Raising a lower bound a few operators at a time: two C–C σ bonds and one lone pair of pyruvic acid with its O3–C2–C4–O5 dihedral at 0°

Pyruvic acid (C₃H₄O₃, SMILES CC(=O)C(=O)O, with its heavy atoms numbered from the left), turned about its C2–C4 bond so that the dihedral O3–C2–C4–O5 is 0° (from 143°). Bond lengths in Å: C1–C2 1.50; C2–C4 1.54. We keep 6 electrons in 5 atom-centred combinations of RHF/6-31G orbitals, and freeze the other 40. They are 1 = sp(C2→C4), 2 = sp(C4→C2), 3 = sp(C1→C2), 4 = sp(C2→C1), 5 = p(O5).

Let a_p and b_p remove an up and a down electron from orbital p, and E_pq = a_p†a_q + b_p†b_q. Then H = Σ h_pq E_pq + ½ Σ (pq|rs) (E_pq E_rs − δ_qr E_ps) is defined by these rounded integrals, with h_pq = h_qp and (pq|rs) = (qp|rs) = (rs|pq). Any others are set to zero. That can drop small repulsion integrals, apart from their mean field, which we add to h. With that and the rounding, this H is only a model of the active space. Energies are in millihartree.
h11 = −2515, h22 = −2454, h33 = −1897, h44 = −2441, h55 = −2231, h12 = −477, h13 = −46, h14 = −176, h15 = 15, h23 = −42, h24 = −8, h25 = −103, h34 = −501, h35 = −4, h45 = 8
(11|11) = 808, (11|22) = 499, (11|33) = 362, (11|44) = 648, (11|55) = 248, (22|22) = 819, (22|33) = 256, (22|44) = 369, (22|55) = 353, (33|33) = 771, (33|44) = 500, (33|55) = 156, (44|44) = 842, (44|55) = 201, (55|55) = 762
(12|12) = 14, (13|13) = 5, (14|14) = 60, (24|24) = 5, (25|25) = 5, (34|34) = 14
(11|12) = 15, (11|13) = 21, (11|14) = 24, (11|15) = 7, (11|25) = −9, (11|34) = −5, (11|45) = 4, (22|12) = 22, (22|13) = 13, (22|14) = 23, (22|24) = −31, (22|25) = −16, (33|12) = −3, (33|13) = −29, (33|14) = 14, (33|24) = 12, (33|25) = −5, (33|34) = 17, (33|45) = 6, (44|12) = −11, (44|14) = 16, (44|15) = 5, (44|24) = 20, (44|25) = −7, (44|34) = 22, (44|45) = 11, (55|12) = −2, (55|13) = 7, (55|15) = 10, (55|24) = −14, (55|25) = 5, (55|35) = −5
(12|14) = 6, (12|24) = −2, (12|25) = −2, (13|14) = −4, (13|34) = −2, (14|24) = −6, (14|25) = −3, (14|34) = 4

E₀ is the lowest energy of this finite-basis H for 6 electrons with total spin 0. ⟨H⟩ is linear in the moments γ_pq = ⟨E_pq⟩ and Γ(pq|rs) = ⟨E_pq E_rs⟩ − δ_qr γ_ps, the spin-free one- and two-electron reduced density matrices (RDMs). As H is real, we can take the state to be real, with γ_pq = γ_qp and Γ(pq|rs) = Γ(rs|pq) = Γ(qp|sr). Minimizing ⟨H⟩ over all values of the moments that meet a chosen set of necessary conditions is a semidefinite program, and gives a lower bound (the variational 2-RDM method, or bootstrap).

Our operators are the excitations E_pq, the triplet excitations M_pq = √6 b_p†a_q, the singlet pairs S_pq = b_q a_p + b_p a_q, the triplet pairs T_pq = √6 a_q a_p, the hole pairs S† and T†, and c_p = √2 a_p and c†. The square roots only clear fractions. Averaging a state over all directions of its spin leaves γ and Γ unchanged, so we always do so, for trial states too. Then γ and Γ determine the averages of our operators' products. Normal ordering gives
⟨E_pq†E_rs⟩ = δ_pr γ_qs + Γ(qp|rs)
⟨M_pq†M_rs⟩ = 3δ_pr γ_qs − Γ(qp|rs) − 2Γ(qs|rp)
⟨S_pq†S_rs⟩ = Γ(pr|qs) + Γ(ps|qr)
⟨T_pq†T_rs⟩ = Γ(pr|qs) − Γ(ps|qr)
For holes, add 2δ_pq w_rs + 2δ_rs w_pq − δ_ps w_rq − δ_rq w_ps to each Γ(pq|rs), where w = δ − γ.

The N-representability conditions that we impose are:
- Sum rules, two for the number of electrons and one for the total spin: Σ γ_pp = 6, Σ_r Γ(pq|rr) = 5γ_pq and Σ_r Γ(pr|rq) = −γ_pq.
- Box bounds: 0 ≤ γ_pp ≤ 2, 0 ≤ Γ(pp|qq) ≤ 4, and any other γ is within ±1 and Γ within ±2.
- ⟨A†A⟩ ≥ 0 for each single operator A above.
- The square O†O has ⟨O†O⟩ ≥ 0 for every real combination O of the operators in a chosen basis, so that their moment matrix ⟨A†B⟩ is positive semidefinite. It has a block for each type of operator, and the constant 1 counts as type E. Complete blocks give the P (S, T), Q (S†, T†) and G (E, M) conditions.

This H is small enough to diagonalize, so we do that first. To make a trial state, we take the main kets of the exact lowest state, and optimize and round their amplitudes. This trial state, which we don't normalize, gives an upper bound. In its kets, pq creates the singlet pair a_p†b_q† + a_q†b_p†, and pp creates a_p†b_p†.
ψ = 500|12 34 55⟩ + 443|12 44 55⟩ + 440|22 34 55⟩ + 422|22 44 55⟩ + 404|12 33 55⟩ + 400|11 34 55⟩ + 349|11 33 55⟩ + 336|11 44 55⟩ + 335|22 33 55⟩ − 106|15 22 34⟩ − 92|15 22 44⟩ + 91|11 25 34⟩ − 90|15 22 33⟩ + 83|11 25 33⟩ + 74|11 25 44⟩ − 35|23 44 55⟩ + 29|22 35 44⟩ − 25|11 23 55⟩ − 23|13 44 55⟩ + 21|12 35 44⟩ − 21|22 33 45⟩ + 19|24 33 55⟩ − 18|12 33 45⟩ − 17|11 24 55⟩ + 16|11 35 44⟩ − 15|11 33 45⟩ − 14|11 22 55⟩ + 13|11 22 34⟩ + 12|11 22 33⟩ + 11|11 22 44⟩ + 11|13 22 55⟩ + 11|14 33 55⟩ + 10|14 23 55⟩ − 9|33 44 55⟩ − 6|13 25 44⟩ + 6|14 22 55⟩ − 4|13 22 44⟩ + 3|14 22 33⟩ + 3|14 25 33⟩
Its energy is U ≈ −10145.139, and its correlation energy, counted from the determinant of its most occupied natural orbitals, is 27. The orbitals hold 0.98, 1.07, 0.96, 1.04 and 1.95 electrons. By the gap we mean U minus the lower bound, and by a gain or loss a rise or fall of the lower bound. We also solve with complete blocks beforehand, and use that bound and E₀ to judge our progress and decide when to stop.

We start with the operators that come nearest to annihilating ψ, those whose ⟨A†A⟩ in ψ is under 0.3 times its average over all states with this number and spin:
Block E: E51, E52, E53, E54
Block M: M51, M52, M53, M54, M55
Block S†: S15†, S25†, S35†, S45†, S55†
Block T: T12, T34
Block T†: all but T13†, T14†, T23† and T24†
Block c†: c5†
The bound is then −12644.

At each step we look for single operators or small groups that would rule out the current minimizer, and shortlist them, mainly by cheap estimates that use ψ. We try each candidate by solving again, and keep the one that raises the bound most per operator. Those that we show or work through are picked afterwards: the winner, and a sample that favours large gains and violations. Choices are made before rounding, and ties or very near ties are broken arbitrarily. Gains, losses and computed bounds follow from the rounded gaps, so a very small gain or loss shows as zero. Moments, matrix entries, weights and other diagnostics are each rounded from unrounded values, so they can disagree in the last digits, or show as zero when small. Numbers are computed in floating point unless they are called proved. Proved bounds are rounded outwards, and the windows between them come from the printed numbers, as do percentages. By the minimizer we mean the optimal moments, taken near their analytic centre if they aren't unique.

The dual solution is a certificate: it writes ⟨H⟩ as the bound plus nonnegative terms, such as weighted squares. A term's slack is its value in ψ, so the slacks add up to the gap and show where the bound, or ψ, falls short. In a tight certificate, an operator's square can therefore have a large weight only if the operator nearly annihilates ψ. A certificate's split into squares isn't unique, so squares that we quote in different places can come from different splits.

Step 1. The gap is 2499. We try 52 candidates, and show 9.
Terms with most slack, taking at most one from each block: 243(1 − γ25) has 193; 91(2 − Γ(22|24)) has 181; 83(2 − Γ(13|33)) has 166.
(a) The minimizer has Γ(25|55) = 1 (0.20 in ψ; coefficient 10 in ⟨H⟩, counting every term with this moment) and γ25 = 1 (0.20 in ψ; coefficient −206 in ⟨H⟩). For A = E51, B = E52 and C = E55,
⟨A†A⟩ = γ11 + Γ(15|51) = 0
⟨A†B⟩ = γ12 + Γ(15|52) = 0, ⟨B†B⟩ = γ22 + Γ(25|52) = 0
⟨A†C⟩ = γ15 + Γ(15|55) = −2, ⟨B†C⟩ = γ25 + Γ(25|55) = 2, ⟨C†C⟩ = γ55 + Γ(55|55) = 4
So O = A − B + 0.7C has ⟨O†O⟩ = −3.6, against 0.92 in ψ.
Adding E55 would constrain γ25, γ15, γ45 and γ35, whose box-bound terms have slack 193 + 40 + 29 + 17 = 279. It gains 299.
(b) The minimizer has Γ(12|23) = 2 (−0.04 in ψ; coefficient 0 in ⟨H⟩) and Γ(13|22) = −2 (−0.01 in ψ; coefficient 26 in ⟨H⟩). For A = T12† and B = T23†,
⟨A†A⟩ = 6 − 3γ11 − 3γ22 + Γ(11|22) − Γ(12|21) = 0
⟨A†B⟩ = 3γ13 + Γ(12|23) − Γ(13|22) = 4, ⟨B†B⟩ = 6 − 3γ22 − 3γ33 + Γ(22|33) − Γ(23|32) = 0
So O = A − B has ⟨O†O⟩ = −8.0, against 1.6 in ψ.
Adding T23† would constrain γ25, γ35, Γ(23|34), Γ(13|22) and 2 more, whose box-bound terms have slack 193 + 17 + 10 + 9 + 11 = 240. It gains 92.
(c) The minimizer has γ25 = 1 (0.20 in ψ; coefficient −206 in ⟨H⟩), γ15 = −1 (−0.21 in ψ; coefficient 30 in ⟨H⟩), γ11 = 1, γ12 = 1, γ22 = 1, Γ(15|51) = −1, Γ(15|52) = −1 and Γ(25|52) = −1. For O = E51 − E52 + 1,
⟨O†O⟩ = [γ11 + Γ(15|51)] + [γ22 + Γ(25|52)] + 1 − 2[γ12 + Γ(15|52)] + 2γ15 − 2γ25 = 0.00 + 0.00 + 1.00 + 0.00 − 2.00 − 2.00 = −3.00, against 0.35 in ψ.
Adding the constant would constrain γ25, γ15, γ45 and γ35, whose box-bound terms have slack 193 + 40 + 29 + 17 = 279. It gains 282.
Gains from other candidates: E41 → 23; M22 → 67; M42 → 20; S13† → 14; T14 → 80; c2† → 176.
We keep E55, which counts the electrons in p(O5).

Step 2. The gap is 2200. We try 52 candidates, and show 7.
Slack in each block or other part of the certificate, leaving out any that rounds to zero: box bounds 1741, single operators 432, E 21, S† 4, T† 2.
The off-diagonal moments that lower the minimizer's energy most, relative to ψ, are γ14 = 1 (0.05 in ψ; coefficient −352 in ⟨H⟩), Γ(22|24) = 2 (0.01 in ψ; coefficient −62 in ⟨H⟩), Γ(14|14) = −2 (0.00 in ψ; coefficient 60 in ⟨H⟩) and Γ(13|33) = 2 (0.00 in ψ; coefficient −58 in ⟨H⟩).
Gains from some candidates: E11 → 32; E14 → 8; M11 → 38; M22 → 60; S22 and S24 → 172; T14 → 71; T23† → 84.
A larger group can help where its members can't. So when progress is slow, we may also add many of a block's operators at once, and repeatedly drop those that the certificate needs least. Of the groups along the way that are small enough for one step (never over 14) and keep over 15% of the gain that the pruning starts with, we take the one that gains most per operator. Blocks that are hardly violated or lack fewer than four operators are left out. A dash means that the operators added gain too little to be worth pruning, or that pruning left no such group.
block | lowest eigenvalue if complete | missing operators | gain from all | group left by pruning | its gain | per operator
E | −16 | 21 | 2157 | 1, E11, E12, E13, E14, E21, E31, E33, E34, E41, E43, E44 | 1795 | 150
M | −29 | 20 | 2162 | M11, M12, M13, M14, M21, M22, M23, M24, M31, M32, M34, M42, M43, M44 | 1992 | 142
S | −15 | 15 | 1148 | S22, S24 | 172 | 86
S† | −14 | 10 | 1596 | S11†, S12†, S13†, S14†, S22†, S23†, S24†, S33†, S34†, S44† | 1596 | 160
T | −7.7 | 8 | 484 | T13, T14, T15, T23, T24, T25, T35, T45 | 484 | 61
T† | −7.9 | 4 | 488 | T13†, T14†, T23†, T24† | 488 | 122
c | −0.80 | 5 | 20 | – | – | –
c† | −1.2 | 4 | 197 | – | – | –
We keep S11†, S12†, S13†, S14†, S22†, S23†, S24†, S33†, S34† and S44†.

Step 3. The gap is 604. We try 52 candidates, and show 9.
Slack by part: box bounds 239, single operators 178, E 4, S† 174, T† 9.
Terms with most slack: the square of M13 with weight 77 has 110; the square of S33† + S22† − 0.55 S15† − 0.51 S12† + … with weight 29 has 104; 36(2 + Γ(24|33)) has 73.
(a) The minimizer has Γ(14|33) = 2 (0.05 in ψ; coefficient 28 in ⟨H⟩), Γ(13|34) = −1.89 (−0.04 in ψ; coefficient −4 in ⟨H⟩), Γ(11|33) = 1.68, Γ(13|31) = −0.41, Γ(33|44) = 0.10 and Γ(34|43) = 0.07. For O = T34 + 0.8 T13,
⟨O†O⟩ = [Γ(33|44) − Γ(34|43)] + 0.64[Γ(11|33) − Γ(13|31)] + 1.6[Γ(13|34) − Γ(14|33)] = 0.03 + 1.34 − 6.22 = −4.85, against 0.78 in ψ.
Adding T13 gains 32.
(b) The minimizer has Γ(25|33) = −1.81 (0.21 in ψ; coefficient −10 in ⟨H⟩), γ22 = 1.01, γ33 = 0.99, Γ(25|52) = −0.98 and Γ(33|33) = 0.02. For O = E52 + 0.8 E33,
⟨O†O⟩ = [γ22 + Γ(25|52)] + 0.64[γ33 + Γ(33|33)] + 1.6Γ(25|33) = 0.03 + 0.65 − 2.90 = −2.22, against 1.3 in ψ.
Adding E33 gains 27.
(c) The minimizer has Γ(23|34) = 1.97 (−0.05 in ψ; coefficient 0 in ⟨H⟩), Γ(24|33) = −2 (0.02 in ψ; coefficient 24 in ⟨H⟩), Γ(22|33) = 1.19 and Γ(23|32) = 0.28. For O = T34 − 0.9 T23,
⟨O†O⟩ = [Γ(33|44) − Γ(34|43)] + 0.81[Γ(22|33) − Γ(23|32)] − 1.8[Γ(23|34) − Γ(24|33)] = 0.03 + 0.74 − 7.15 = −6.38, against 1.3 in ψ.
Adding T23 gains 131.
Gains from other candidates: E13 → 19; E23 → 7; M21 → 13; M23 → 7; S33 and S34 → 188; T14† → 166.
We keep T14†, which puts a triplet pair into sp(C2→C4) and sp(C2→C1). The new certificate has T14† in the square of T12† + 0.94 T34† − 0.57 T14† + 0.28 T45† + …, with weight 16, and its cross terms with T14† supply 5.0 of the coefficient 10 of Γ(15|44) in ⟨H⟩.

If a square averages to −v at the minimizer, forcing it up to zero should raise the bound by about kv²/2, where k is its stiffness. A new operator often gains more than that, since it allows other squares too. One extra solve gives the stiffness of every square: 1/k = gᵀ(∇²Φ)⁻¹g, where g is the gradient of that average with respect to the independent moments, and Φ = −μ Σ log det is the interior-point solver's barrier, summed over the blocks and scalar inequalities, at the central path's point with μ = gap/200. These estimates can be a poor guide, so we leave them out at steps where box bounds account for much of the gap.

Step 4. The gap is 438. We try 52 candidates, and show 11.
Slack by part: box bounds 63, single operators 164, E 4, M 1, S† 186, T† 20.
Terms with most slack: the square of S33† + 0.96 S22† − 0.55 S15† − 0.52 S12† + … with weight 29 has 111; the square of M13 with weight 71 has 102.
(a) The minimizer has Γ(25|33) = −1.79 (0.21 in ψ; coefficient −10 in ⟨H⟩) and Γ(23|35) = 1.72 (−0.10 in ψ; coefficient 0 in ⟨H⟩). For A = T35† and B = T23†,
⟨A†A⟩ = 6 − 3γ33 − 3γ55 + Γ(33|55) − Γ(35|53) = 0.01
⟨A†B⟩ = 3γ25 + Γ(23|35) − Γ(25|33) = 3.95, ⟨B†B⟩ = 6 − 3γ22 − 3γ33 + Γ(22|33) − Γ(23|32) = 0.95
So O = A − 0.9B has ⟨O†O⟩ = −6.3, against 0.67 in ψ.
Adding T23† would give the enlarged matrix the lowest eigenvalue −3.9, whose eigenvector's square has stiffness 2.2, which suggests a gain of 17. It gains 15.
(b) The minimizer has Γ(22|34) = −0.55 (1.05 in ψ; coefficient 0 in ⟨H⟩), γ33 = 0.99, γ34 = 0.99, γ44 = 1.03, Γ(22|33) = 1.20, Γ(22|44) = 1.70, Γ(23|32) = 0.26, Γ(23|42) = 0.16 and Γ(24|42) = −0.37. For O = M23 − M24,
⟨O†O⟩ = [3γ33 − 2Γ(22|33) − Γ(23|32)] + [3γ44 − 2Γ(22|44) − Γ(24|42)] − 2[3γ34 − 2Γ(22|34) − Γ(23|42)] = 0.31 + 0.06 − 7.82 = −7.45, against 0.04 in ψ.
Adding M23 and M24 would give eigenvalue −4.5 and stiffness 3.5, so we expect 35. They gain 85, and separately they gain 7 and 10.
(c) The minimizer has Γ(33|34) = 0.93 (0.47 in ψ; coefficient 34 in ⟨H⟩), Γ(33|33) = 0.02 (0.39 in ψ), Γ(33|44) = 0.13 and Γ(34|43) = 0.03. For O = S33 − S34,
⟨O†O⟩ = 2Γ(33|33) + [Γ(33|44) + Γ(34|43)] − 4Γ(33|34) = 0.04 + 0.16 − 3.72 = −3.52, against 0.04 in ψ.
Adding S33 and S34 would give eigenvalue −1.8 and stiffness 270, so we expect 437. They gain 188.
Gains from other candidates: E21 → 29; M13 → 12; M14 → 2; M23 → 7; M24 → 10; S12 and S22 → 167; T13 → 30; T24† → 50.
We keep S33 and S34. The operator S34 − S33 takes an electron from the antibonding combination of sp(C2→C1) and sp(C1→C2), φ4 − φ3 (where φ_p is orbital p), which holds only 0.018 electrons. So its square averages to only 0.042 in ψ, against 1.1 for S34 alone. The new certificate has S34 in the square of S33 − 0.99 S34, with weight 95.

Step 5. The gap is 250.4. We try 51 candidates, and show 10.
Terms with most slack: the square of S14† + 0.88 S44† − 0.73 S13† + 0.68 S22† + … with weight 18 has 66; the square of E31 with weight 96 has 49.
Off the diagonal, the energy is lowered most by γ14 = 0.69 (0.05 in ψ; coefficient −352 in ⟨H⟩), γ23 = 0.61 (−0.04 in ψ; coefficient −84 in ⟨H⟩) and Γ(14|22) = −1.00 (0.05 in ψ; coefficient 46 in ⟨H⟩).
The minimizer has Γ(14|44) = 0.60 (0.03 in ψ; coefficient 32 in ⟨H⟩), Γ(11|14) = 0.46 (0.02 in ψ; coefficient 48 in ⟨H⟩), Γ(11|11) = 0.41, Γ(11|44) = 0.45, Γ(14|14) = −0.08, Γ(14|41) = 0.13 and Γ(44|44) = 0.18. For O = S14 − 0.9 S44 − 0.6 S11,
⟨O†O⟩ = [Γ(11|44) + Γ(14|41)] + 1.62Γ(44|44) + 0.72Γ(11|11) − 3.6Γ(14|44) − 2.4Γ(11|14) + 2.16Γ(14|14) = 0.58 + 0.29 + 0.30 − 2.16 − 1.10 − 0.17 = −2.26, against 1.4 in ψ.
Adding S11, S14 and S44 would give eigenvalue −1.5 and stiffness 100, so we expect 113. They gain 81.5, and separately they gain 0.1, 1.1 and 24.0.
Other candidates:
add | lowest eigenvector of the enlarged matrix | eigenvalue −v | eigenvector's square in ψ | k | kv²/2 | gain
E21 | 0.7 E54 + 0.6 E21 − 0.2 E55 + 0.08 E51 + … | −1.6 | 0.21 | 21 | 27 | 15.2
E31 | 0.9 E31 + 0.3 E55 − 0.2 E54 − 0.2 E52 + … | −0.44 | 0.66 | 7.6 | 0.7 | 24.8
M23 | 0.9 M53 − 0.5 M23 − 0.2 M54 + 0.09 M51 + … | −0.76 | 0.55 | 8.7 | 2.5 | 5.2
M41 | 0.8 M52 − 0.5 M41 − 0.1 M51 − 0.1 M53 + … | −1.0 | 0.38 | 21 | 11 | 13.3
M44 | 0.8 M52 − 0.5 M44 − 0.2 M51 − 0.09 M53 + … | −1.1 | 0.48 | 10 | 6.1 | 9.5
S23 | 0.6 S33 − 0.6 S23 − 0.5 S34 | −0.46 | 0.17 | 84 | 8.9 | 11.9
T13 | 0.8 T34 + 0.6 T13 − 0.2 T12 | −2.8 | 0.43 | 8.8 | 34 | 27.0
T23† | 0.7 T23† − 0.6 T35† + 0.3 T12† + 0.3 T34† + … | −4.6 | 0.41 | 2.3 | 24 | 26.7
T24† | 0.6 T24† − 0.5 T12† + 0.5 T15† + 0.4 T45† + … | −5.4 | 0.83 | 3.8 | 55 | 47.2
We keep T24†, which puts a triplet pair into sp(C4→C2) and sp(C2→C1). The operator T24† + T14† puts an electron into the bonding combination of sp(C4→C2) and sp(C2→C4), φ2 + φ1, which already holds 1.98 electrons. So its square averages to only 0.041 in ψ, against 1.4 for T24† alone. The new certificate has T24† in the square of T12† − 0.37 T24† − 0.33 T15† − 0.13 T14† + …, with weight 12, and its cross terms with T24† supply 9.0 of the coefficient 46 of Γ(14|22) in ⟨H⟩.

Step 6. The gap is 203.2. We try 52 candidates, and show 9.
(a) The minimizer has Γ(14|42) = −1.79 (−0.50 in ψ; coefficient −12 in ⟨H⟩), Γ(12|44) = 2 (1.00 in ψ; coefficient −22 in ⟨H⟩), Γ(14|41) = 0.15 (−0.51 in ψ; coefficient 60 in ⟨H⟩), Γ(11|44) = 0.43, Γ(22|44) = 1.78 and Γ(24|42) = −0.71. For O = T14 − 0.8 T24,
⟨O†O⟩ = [Γ(11|44) − Γ(14|41)] + 0.64[Γ(22|44) − Γ(24|42)] − 1.6[Γ(12|44) − Γ(14|42)] = 0.28 + 1.59 − 6.06 = −4.19, against 0.17 in ψ.
Adding T14 and T24 would give eigenvalue −4.1 and stiffness 8.3, so we expect 70. They gain 69.8, and separately they gain 14.6 and 5.7.
(b) The minimizer has Γ(25|44) = 0.42 (0.21 in ψ; coefficient −14 in ⟨H⟩), γ44 = 1.02, Γ(24|45) = −0.44, Γ(44|55) = 2.02 and Γ(45|54) = −0.99. For O = M54 + 0.8 M24,
⟨O†O⟩ = [3γ44 − 2Γ(44|55) − Γ(45|54)] + 0.64[3γ44 − 2Γ(22|44) − Γ(24|42)] − 1.6[Γ(24|45) + 2Γ(25|44)] = 0.01 + 0.13 − 0.64 = −0.50, against 0.49 in ψ.
Adding M24 would give eigenvalue −0.39 and stiffness 7.9, so we expect 0.6. It gains 16.8.
(c) The minimizer has Γ(13|44) = −1.00 (−0.04 in ψ; coefficient 0 in ⟨H⟩), Γ(14|43) = 0.78 (0.05 in ψ; coefficient 8 in ⟨H⟩), Γ(33|44) = 0.67 and Γ(34|43) = 0.32. For O = T14 + T34,
⟨O†O⟩ = [Γ(11|44) − Γ(14|41)] + [Γ(33|44) − Γ(34|43)] + 2[Γ(13|44) − Γ(14|43)] = 0.28 + 0.35 − 3.56 = −2.93, against 1.3 in ψ.
Adding T14 would give eigenvalue −2.1 and stiffness 11, so we expect 24. It gains 14.6.
Gains from other candidates: E31 and E32 → 67.3; E42 → 6.7; M42 → 5.3; S11, S14 and S44 → 82.9; S44 → 27.5; T23† → 20.1.
We keep T14 and T24. The operator T24 − T14 takes an electron from the antibonding combination of sp(C4→C2) and sp(C2→C4), φ2 − φ1, which holds only 0.06 electrons. So its square averages to only 0.18 in ψ, against 1.7 for T24 alone. The new certificate has T24 in the square of T14 − 0.76 T24 − 0.21 T12 − 0.19 T34, with weight 49.

Step 7. The gap is 133.4. We try 52 candidates, and show 14.
(a) The minimizer has Γ(23|24) = 0.30 (0.00 in ψ; coefficient 0 in ⟨H⟩), Γ(22|22) = 0.13 (0.49 in ψ), Γ(13|24) = −0.48 (0.01 in ψ; coefficient 0 in ⟨H⟩), Γ(11|22) = 0.60, Γ(12|21) = 0.42, Γ(12|22) = 0.61, Γ(14|23) = −0.48, Γ(33|44) = 0.55 and Γ(34|43) = 0.48. For O = S22 − 0.8 S12 − 0.6 S34,
⟨O†O⟩ = 2Γ(22|22) + 0.64[Γ(11|22) + Γ(12|21)] + 0.36[Γ(33|44) + Γ(34|43)] − 3.2Γ(12|22) − 2.4Γ(23|24) + 0.96[Γ(13|24) + Γ(14|23)] = 0.26 + 0.65 + 0.37 − 1.95 − 0.72 − 0.92 = −2.31, against 0.50 in ψ.
Adding S12 and S22 would give eigenvalue −1.8 and stiffness 190, so we expect 308, except that a gain can't exceed the gap. They gain 50.4, and separately they gain 23.6 and 22.9.
(b) The minimizer has Γ(24|45) = −0.57 (−0.10 in ψ; coefficient 0 in ⟨H⟩) and Γ(14|45) = 0.44 (0.11 in ψ; coefficient 0 in ⟨H⟩). For A = T14, B = T24 and C = T45,
⟨A†A⟩ = Γ(11|44) − Γ(14|41) = 0.92
⟨A†B⟩ = Γ(12|44) − Γ(14|42) = 1.34, ⟨B†B⟩ = Γ(22|44) − Γ(24|42) = 1.95
⟨A†C⟩ = Γ(14|45) − Γ(15|44) = 0.95, ⟨B†C⟩ = Γ(24|45) − Γ(25|44) = −1.14, ⟨C†C⟩ = Γ(44|55) − Γ(45|54) = 2.61
So O = A − 0.8B − 0.6C has ⟨O†O⟩ = −1.3, against 0.59 in ψ.
Adding T45 would give eigenvalue −0.65 and stiffness 32, so we expect 6.8. It gains 11.7.
(c) The minimizer has Γ(22|34) = −0.24 (1.05 in ψ; coefficient 0 in ⟨H⟩) and Γ(23|42) = 0.39 (−0.52 in ψ; coefficient 0 in ⟨H⟩). For A = T23† and B = T24†,
⟨A†A⟩ = 6 − 3γ22 − 3γ33 + Γ(22|33) − Γ(23|32) = 0.79
⟨A†B⟩ = −3γ34 + Γ(22|34) − Γ(23|42) = −3.48, ⟨B†B⟩ = 6 − 3γ22 − 3γ44 + Γ(22|44) − Γ(24|42) = 2.27
So O = A + 0.8B has ⟨O†O⟩ = −3.3, against 0.10 in ψ.
Adding T23† would give eigenvalue −2.5 and stiffness 0.80, so we expect 2.5. It gains 13.6.
Gains from other candidates: E13 → 2.5; E22 and E44 → 19.7; M23, M24 and M31 → 35.0; M44 → 3.4; S11 → 24.0; S12 → 23.6; S12 and S44 → 46.7; S22 → 22.9; T13 → 2.9; T25 → 4.9; T13† → 11.4.
We keep S12 and S22. The operator S12 − S22 takes an electron from the antibonding combination of sp(C2→C4) and sp(C4→C2), φ1 − φ2, which holds only 0.06 electrons. So its square averages to only 0.075 in ψ, against 1.2 for S12 alone. The new certificate has S12 in the square of S22 − 0.87 S12 − 0.19 S34 + 0.18 S33, with weight 37.

Step 8. The gap is 83.0. We try 51 candidates, and show 10.
Slack by part: box bounds 2, E 1, S 3, S† 32, T 18, T† 27.
Terms with most slack: the square of T14† − 0.61 T34† + 0.45 T24† − 0.19 T45† + … with weight 45 has 27; the square of S22† − 0.93 S24† − 0.7 S15† + 0.64 S13† + … with weight 53 has 15.
(a) The minimizer has Γ(25|44) = 0.68 (0.21 in ψ; coefficient −14 in ⟨H⟩) and Γ(15|44) = −0.61 (−0.21 in ψ; coefficient 10 in ⟨H⟩). For A = E52, B = E51 and C = E44,
⟨A†A⟩ = γ22 + Γ(25|52) = 0.10
⟨A†B⟩ = γ12 + Γ(15|52) = −0.04, ⟨B†B⟩ = γ11 + Γ(15|51) = 0.13
⟨A†C⟩ = Γ(25|44) = 0.68, ⟨B†C⟩ = Γ(15|44) = −0.61, ⟨C†C⟩ = γ44 + Γ(44|44) = 1.29
So O = A − 0.8B − 0.7C has ⟨O†O⟩ = −0.76, against 0.35 in ψ.
Adding E44 would give eigenvalue −0.39 and stiffness 98, so we expect 7.5. It gains 4.5.
(b) The minimizer has Γ(14|45) = 0.51 (0.11 in ψ; coefficient 0 in ⟨H⟩) and Γ(15|44) = −0.61 (−0.21 in ψ; coefficient 10 in ⟨H⟩). For A = T14, B = T24 and C = T45,
⟨A†A⟩ = Γ(11|44) − Γ(14|41) = 0.92
⟨A†B⟩ = Γ(12|44) − Γ(14|42) = 1.39, ⟨B†B⟩ = Γ(22|44) − Γ(24|42) = 2.11
⟨A†C⟩ = Γ(14|45) − Γ(15|44) = 1.11, ⟨B†C⟩ = Γ(24|45) − Γ(25|44) = −1.29, ⟨C†C⟩ = Γ(44|55) − Γ(45|54) = 2.80
So O = A − 0.7B − 0.6C has ⟨O†O⟩ = −1.4, against 0.68 in ψ.
Adding T45 would give eigenvalue −0.77 and stiffness 33, so we expect 10. It gains 11.6.
(c) The minimizer has Γ(22|34) = 0.01 (1.05 in ψ; coefficient 0 in ⟨H⟩) and Γ(23|42) = 0.47 (−0.52 in ψ; coefficient 0 in ⟨H⟩). For A = T23† and B = T24†,
⟨A†A⟩ = 6 − 3γ22 − 3γ33 + Γ(22|33) − Γ(23|32) = 0.81
⟨A†B⟩ = −3γ34 + Γ(22|34) − Γ(23|42) = −3.44, ⟨B†B⟩ = 6 − 3γ22 − 3γ44 + Γ(22|44) − Γ(24|42) = 1.90
So O = A + 0.9B has ⟨O†O⟩ = −3.8, against 0.05 in ψ.
Adding T23† would give eigenvalue −2.9 and stiffness 1.1, so we expect 4.6. It gains 15.5.
Gains from other candidates: E43 and E44 → 11.3; M44 → 3.5; S13 → 0.4; S23 → 3.5; S25 → 5.9; T13 → 4.8; T23 → 1.0.
We keep T23†, which puts a triplet pair into sp(C4→C2) and sp(C1→C2). The new certificate has T23† in the square of T35† − 0.91 T34† − 0.87 T12† − 0.77 T23† + …, with weight 23, and its cross terms with T23† supply −105 of the coefficient −206 of γ25 in ⟨H⟩.

Step 9. The gap is 67.5. We try 50 candidates, and show 9.
(a) The minimizer has Γ(23|33) = 0.14 (−0.02 in ψ; coefficient 0 in ⟨H⟩), Γ(24|33) = −0.13 (0.02 in ψ; coefficient 24 in ⟨H⟩), Γ(22|33) = 0.75, Γ(23|32) = −0.27, Γ(23|34) = −0.10, Γ(33|33) = 0.39, Γ(33|34) = 0.48, Γ(33|44) = 0.60 and Γ(34|43) = 0.58. For O = S33 − 0.8 S34 − 0.7 S23,
⟨O†O⟩ = 2Γ(33|33) + 0.64[Γ(33|44) + Γ(34|43)] + 0.49[Γ(22|33) + Γ(23|32)] − 3.2Γ(33|34) − 2.8Γ(23|33) + 1.12[Γ(23|34) + Γ(24|33)] = 0.78 + 0.76 + 0.24 − 1.54 − 0.39 − 0.26 = −0.41, against 0.25 in ψ.
Adding S23 would give eigenvalue −0.20 and stiffness 48, so we expect 1.0. It gains 2.9.
(b) The minimizer has Γ(13|41) = 0.56 (−0.48 in ψ; coefficient −8 in ⟨H⟩) and Γ(11|34) = 0.01 (0.96 in ψ; coefficient −10 in ⟨H⟩). For A = T14† and B = T13†,
⟨A†A⟩ = 6 − 3γ11 − 3γ44 + Γ(11|44) − Γ(14|41) = 0.90
⟨A†B⟩ = −3γ34 + Γ(11|34) − Γ(13|41) = −3.55, ⟨B†B⟩ = 6 − 3γ11 − 3γ33 + Γ(11|33) − Γ(13|31) = 1.92
So O = A + 0.9B has ⟨O†O⟩ = −3.9, against 0.04 in ψ.
Adding T13† would give eigenvalue −2.8 and stiffness 1.9, so we expect 7.4. It gains 21.5.
(c) The minimizer has Γ(23|42) = −1.53 (−0.52 in ψ; coefficient 0 in ⟨H⟩), Γ(22|34) = 2 (1.05 in ψ; coefficient 0 in ⟨H⟩), Γ(22|44) = 1.37 and Γ(24|42) = −0.65. For O = T23 − 0.9 T24,
⟨O†O⟩ = [Γ(22|33) − Γ(23|32)] + 0.81[Γ(22|44) − Γ(24|42)] − 1.8[Γ(22|34) − Γ(23|42)] = 1.02 + 1.64 − 6.35 = −3.69, against 0.05 in ψ.
Adding T23 would give eigenvalue −2.6 and stiffness 5.7, so we expect 19. It gains 17.8.
Gains from other candidates: E34 → 2.8; M31, M32 and M42 → 11.3; M32 and M42 → 10.9; M34 → 0.0; S13 → 1.2; S44 → 7.8.
We keep T13†, which puts a triplet pair into sp(C2→C4) and sp(C1→C2). The operator T13† + T14† puts an electron into the bonding combination of sp(C1→C2) and sp(C2→C1), φ3 + φ4, which already holds 1.99 electrons. So its square averages to only 0.044 in ψ, against 1.6 for T13† alone. The new certificate has T13† in the square of T13† − 0.87 T34† + 0.73 T14† + 0.6 T12† + …, with weight 46, and its cross terms with T13† supply −201 of the coefficient −1002 of γ34 in ⟨H⟩.

Step 10. The gap is 46.0. We try 52 candidates, and show 12.
Slack by part: E 0.3, M 0.2, S 3.6, S† 26.8, T† 15.1.
Terms with most slack: the square of T14† + 0.72 T23† + 0.66 T24† + 0.66 T13† + … with weight 50 has 10; the square of S22† − 0.94 S24† + 0.92 S13† − 0.86 S33† + … with weight 45 has 10; the square of S22 − 0.85 S12 − 0.04 S34 + … with weight 48 has 3.3.
(a) The minimizer has Γ(44|44) = 0.381 (0.47 in ψ), Γ(33|44) = 0.62, Γ(34|43) = 0.60 and Γ(34|44) = 0.511. For O = S44 − 0.8 S34,
⟨O†O⟩ = 2Γ(44|44) + 0.64[Γ(33|44) + Γ(34|43)] − 3.2Γ(34|44) = 0.762 + 0.781 − 1.635 = −0.092, against 0.020 in ψ.
Adding S44 would give eigenvalue −0.21 and stiffness 150, so we expect 3.3. It gains 3.2.
(b) The minimizer has Γ(22|24) = 0.103 (0.01 in ψ; coefficient −62 in ⟨H⟩), Γ(22|22) = 0.432 (0.49 in ψ), Γ(12|24) = −0.13 (−0.02 in ψ; coefficient −4 in ⟨H⟩), Γ(11|22) = 0.70, Γ(12|21) = 0.52, Γ(12|22) = 0.511, Γ(14|22) = −0.02, Γ(22|44) = 1.32 and Γ(24|42) = −0.65. For O = S22 − 0.8 S12 − 0.4 S24,
⟨O†O⟩ = 2Γ(22|22) + 0.64[Γ(11|22) + Γ(12|21)] + 0.16[Γ(22|44) + Γ(24|42)] − 3.2Γ(12|22) − 1.6Γ(22|24) + 0.64[Γ(12|24) + Γ(14|22)] = 0.864 + 0.781 + 0.107 − 1.635 − 0.165 − 0.096 = −0.144, against 0.17 in ψ.
Adding S24 would give eigenvalue −0.13 and stiffness 39, so we expect 0.3. It gains 0.9.
(c) The minimizer has Γ(22|25) = 0.168 (0.12 in ψ; coefficient −32 in ⟨H⟩), Γ(12|25) = 0.32, Γ(15|22) = −0.36, Γ(22|55) = 2.01 and Γ(25|52) = −0.98. For O = S22 − 0.8 S12 − 0.3 S25,
⟨O†O⟩ = 2Γ(22|22) + 0.64[Γ(11|22) + Γ(12|21)] + 0.09[Γ(22|55) + Γ(25|52)] − 3.2Γ(12|22) − 1.2Γ(22|25) + 0.48[Γ(12|25) + Γ(15|22)] = 0.864 + 0.781 + 0.093 − 1.635 − 0.202 − 0.019 = −0.118, against 0.019 in ψ.
Adding S25 would give eigenvalue −0.075 and stiffness 2000, so we expect 5.6. It gains 5.0.
Gains from other candidates: E14 → 0.7; E21, E22 and E44 → 7.1; E22, E43 and E44 → 5.6; E22 and E44 → 2.8; E44 → 1.5; M23 and M24 → 3.0; S11 → 2.7; S14 and S24 → 2.5; S15 → 3.8.
We keep S25, which takes a singlet pair from sp(C4→C2) and p(O5).

Step 11. The gap is 41.0. We try 51 candidates, and show 7.
Off the diagonal, the energy is lowered most by γ14 = 0.080 (0.048 in ψ; coefficient −352 in ⟨H⟩), Γ(14|14) = −0.12 (0.00 in ψ; coefficient 60 in ⟨H⟩) and Γ(22|24) = 0.08 (0.01 in ψ; coefficient −62 in ⟨H⟩).
add | eigenvector | −v | in ψ | k | kv²/2 | gain
E22, E43, E44 | 0.7 E44 − 0.4 E43 − 0.4 E22 − 0.3 E54 + … | −0.071 | 0.061 | 540 | 1.4 | 2.4
E43, E44 | 0.6 E52 + 0.5 E44 − 0.4 E54 − 0.3 E43 + … | −0.029 | 0.015 | 1800 | 0.8 | 2.0
E44 | 0.7 E52 − 0.4 E51 − 0.4 E54 + 0.2 E44 + … | −0.0083 | 0.011 | 9200 | 0.3 | 0.6
S11 | 0.6 S11 + 0.5 S33 − 0.4 S34 − 0.3 S12 + … | −0.19 | 0.008 | 130 | 2.3 | 2.2
S11, S44 | 0.5 S11 + 0.5 S44 − 0.5 S34 − 0.4 S12 + … | −0.35 | 0.019 | 60 | 3.7 | 4.6
S14 | 0.7 S22 − 0.6 S12 + 0.3 S14 − 0.2 S25 + … | −0.036 | 0.040 | 170 | 0.1 | 1.1
S44 | 0.6 S44 + 0.5 S22 − 0.5 S12 − 0.3 S34 + … | −0.18 | 0.009 | 140 | 2.3 | 2.4
We keep S44, which takes a singlet pair from sp(C2→C1). The new certificate has S44 in the square of S22 − 0.83 S12 − 0.27 S25 + 0.18 S44 + 0.18 S33 + …, with weight 45, and its cross terms with S44 supply 5.6 of the coefficient 14 of Γ(34|34) in ⟨H⟩.

Step 12. The gap is 38.6. We try 50 candidates, and show 7.
add | eigenvector | −v | in ψ | k | kv²/2 | gain
E11, E12, E22, E44 | 0.5 E12 − 0.5 E44 − 0.4 E11 + 0.4 E22 + … | −0.10 | 0.10 | 1500 | 7.5 | 10.9
E44 | 0.7 E52 − 0.4 E51 − 0.3 E54 + 0.2 E44 + … | −0.0077 | 0.010 | 10000 | 0.3 | 0.7
M21 | 0.7 M54 − 0.5 M53 + 0.4 M51 + 0.2 M21 + … | −0.0075 | 0.0057 | 1200 | <0.1 | 0.2
S11 | 0.6 S11 − 0.5 S34 + 0.4 S33 + 0.3 S44 + … | −0.21 | 0.013 | 98 | 2.2 | 2.2
S14 | 0.6 S44 − 0.4 S33 − 0.4 S22 − 0.4 S14 + … | −0.058 | 0.048 | 130 | 0.2 | 2.6
S23 | 0.5 S33 + 0.5 S22 − 0.4 S44 + 0.3 S23 + … | −0.054 | 0.052 | 230 | 0.3 | 1.9
S24 | 0.6 S22 + 0.5 S34 − 0.4 S12 − 0.3 S24 + … | −0.045 | 0.056 | 55 | 0.1 | 0.3
We keep E11, E12, E22 and E44. To see why E11 and E12 go together, note that E11|11 34 55⟩ = E12|12 34 55⟩. These kets have amplitudes 400 and 500 in ψ, so they cancel in E11 − 0.8 E12. Its square averages to 0.10 in ψ, against 1.4 for E11 alone. The new certificate has E12 in the square of E51 + 0.9 E22 + 0.8 E12 − 0.6 E11 + …, with weight 101.

Step 13. The gap is 27.67. We try 51 candidates.
Off the diagonal, the energy is lowered most by γ14 = 0.074 (0.048 in ψ; coefficient −352 in ⟨H⟩), Γ(14|14) = −0.09 (0.00 in ψ; coefficient 60 in ⟨H⟩) and Γ(22|24) = 0.06 (0.01 in ψ; coefficient −62 in ⟨H⟩).
As a check, we then solve for each operator not yet in block E, with these gains: the constant → 0.15; E13 → 1.70; E14 → 0.58; E15 → 0.01; E21 → 6.65; E23 → 1.39; E24 → 0.28; E25 → 0.38; E31 → 0.16; E32 → 0.48; E33 → 0.15; E34 → 6.06; E35 → 0.03; E41 → 0.13; E42 → 0.29; E43 → 3.20; E45 → 0.02.
And for each not yet in block M: M11 → 0.01; M12 → 0.00; M13 → 0.00; M14 → 0.00; M15 → 0.00; M21 → 0.06; M22 → 0.01; M23 → 0.06; M24 → 0.06; M25 → 0.00; M31 → 0.06; M32 → 0.01; M33 → 0.00; M34 → 0.00; M35 → 0.00; M41 → 0.05; M42 → 0.02; M43 → 0.01; M44 → 0.00; M45 → 0.00.
The best of these is also the best of our candidates. We keep E21, which moves an electron from sp(C2→C4) to sp(C4→C2). Note that E21|12 34 55⟩ = E22|22 34 55⟩ and E21|14 23 55⟩ = −0.5 E22|22 34 55⟩. In ψ, |12 34 55⟩, |14 23 55⟩ and |22 34 55⟩ have amplitudes 500, 10 and 440, so they cancel in E21 − 1.1 E22. Its square averages to 0.12 in ψ, against 1.5 for E21 alone. The new certificate has E21 in the square of E22 − 0.89 E21 − 0.89 E52 − 0.83 E11 + …, with weight 81, and its cross terms with E21 supply −144 of the coefficient −954 of γ12 in ⟨H⟩.

In tables, O combines the new operators, and perhaps some already in the basis, so that its square has a negative average at the minimizer.

Steps 14 to 16, showing only what we keep:
step | gap | add | O | ⟨O†O⟩ | in ψ | gain
14 | 21.02 | S11 | S11 + S33 − 0.8 S34 − 0.7 S12 | −1.0 | 0.05 | 6.42
15 | 14.60 | S13, S14 | S33 − 0.9 S13 + 0.9 S14 − 0.8 S34 | −0.80 | 0.016 | 6.91
16 | 7.69 | E33, E34, E43 | E33 − 0.7 E34 + 0.7 E43 − 0.7 E44 − 0.6 E11 + 0.4 E12 | −0.060 | 0.013 | 3.63

With 34 operators added, the bound is −10149.20 and the gap is 4.06. We stop here to keep the program small.

To judge what completing one block would gain, we can add up kv²/2 over the negative eigenvectors that it would have at the last minimizer:
block | lowest eigenvalue | Σ kv²/2 | gain
E | −0.011 | 0.42 | 1.17
M | −0.049 | 0.88 | 1.96
S | −0.023 | 0.09 | 0.35
T | 0.0003 | 0 | 0.00
Completing every block, which gives all of P, Q and G, would leave a gap of 0.635. Adding the T1 and T2 conditions as well, ⟨O†O + OO†⟩ ≥ 0 for every cubic O, would leave 0.072.

To see which of the first 15 choices still matter, we take each out of the final basis in turn:
operators | gain when added | loss if removed now
E55 | 299 | 0.20
S11†, S12†, S13†, S14†, S22†, S23†, S24†, S33†, S34†, S44† | 1596 | 333
T14† | 166 | 0.23
S33, S34 | 188 | 5.42
T24† | 47.2 | 4.31
T14, T24 | 69.8 | 0.00
S12, S22 | 50.4 | 4.89
T23† | 15.5 | 0.62
T13† | 21.5 | 2.51
S25 | 5.0 | 0.07
S44 | 2.4 | 7.62
E11, E12, E22, E44 | 10.9 | 19.41
E21 | 6.65 | 3.39
S11 | 6.42 | 6.21
S13, S14 | 6.91 | 6.11

Call an orbital full if it holds over 1.5 electrons in ψ, empty if under 0.5, and otherwise half-full. This is what the bound loses when a whole class of operators is taken out of the basis, leaving aside the constant and any linear operators:
block | takes electrons from | puts them into | operators | loss
E | half-full | half-full | 8 | 25.21
E | half-full | full | 4 | 0.39
E | full | full | 1 | 0.20
M | half-full | full | 4 | 0.00
M | full | full | 1 | 0.00
S | half-full, half-full | – | 8 | 45.3
S | full, half-full | – | 1 | 0.07
S† | – | half-full, half-full | 10 | 333
S† | – | full, half-full | 4 | 14.26
S† | – | full, full | 1 | 10.60
T | half-full, half-full | – | 4 | 0.00
T† | – | half-full, half-full | 6 | 41.7
T† | – | full, half-full | 4 | 13.58

A cheaper search takes the candidate with the highest score per operator at each step, without trying the others. Let −v be the lowest eigenvalue that the candidate's block would have at the minimizer, and s the average in ψ of that eigenvector's square. To offset the factors √6, we divide the violations in blocks M, T and T† by 3 before comparing them. From the same start, each score picks up to 14 operators, and stops sooner if it finds no candidate that fits. These are its picks, and the gap after each:
By the violation v: S22† → 2459; S12† → 2401; S11† → 2227; S44† → 2051; S24† → 1885; S34† → 1835; S33† → 1686; S14† → 1565; S13† → 1305; S23† → 605; T14† → 439; T24† → 389; T23† → 374; T13† → 335.
By the relative violation v/(v + s): S23† → 2483; S24† → 2431; M21 → 2411; M22 → 2360; S13† → 2333; E14 → 2309; E13 → 2266; E23 → 2259; E41 → 2213; E42 → 2094; E24 → 2014; S22† → 1738; S44† → 1674; S34† → 1612.
By their product v²/(v + s): S22† → 2459; S12† → 2401; S11† → 2227; S24† → 2081; S44† → 1885; S34† → 1835; S33† → 1686; S14† → 1565; S13† → 1305; S23† → 605; T14† → 439; T24† → 389; T23† → 374; T13† → 335.
The search above, which also added many operators at once and pruned them, left 250.4 after 14 operators.

The sum-of-squares certificate for the conditions that we chose, rounded to rational numbers and verified in exact arithmetic, proves E₀ ≥ −10149.20. These are some of its main squares:
weight | operator | slack
183 | E33 + 0.76 E43 − 0.74 E44 − 0.71 E34 + … | 0.12
147 | E11 − 0.93 E22 + 0.91 E21 − 0.81 E12 + … | 0.20
112 | S12† + 0.67 S22† + 0.53 S11† + 0.12 S13† + … | 0.12
71 | S34 − 0.68 S33 − 0.52 S44 + 0.09 S14 + … | 0.13
53 | S14 − 0.88 S13 − 0.24 S11 + 0.21 S33 + … | 0.67
41 | S12 − 0.65 S22 − 0.53 S11 − 0.12 S44 + … | 0.16

With the trial state, we have proved −10149.20 ≤ E₀ ≤ −10145.13, a window of 4.07, or 15% of ψ's correlation energy. Our earlier diagonalization gave E₀ ≈ −10145.21, so the lower bound is off by 3.99 and the upper by 0.08.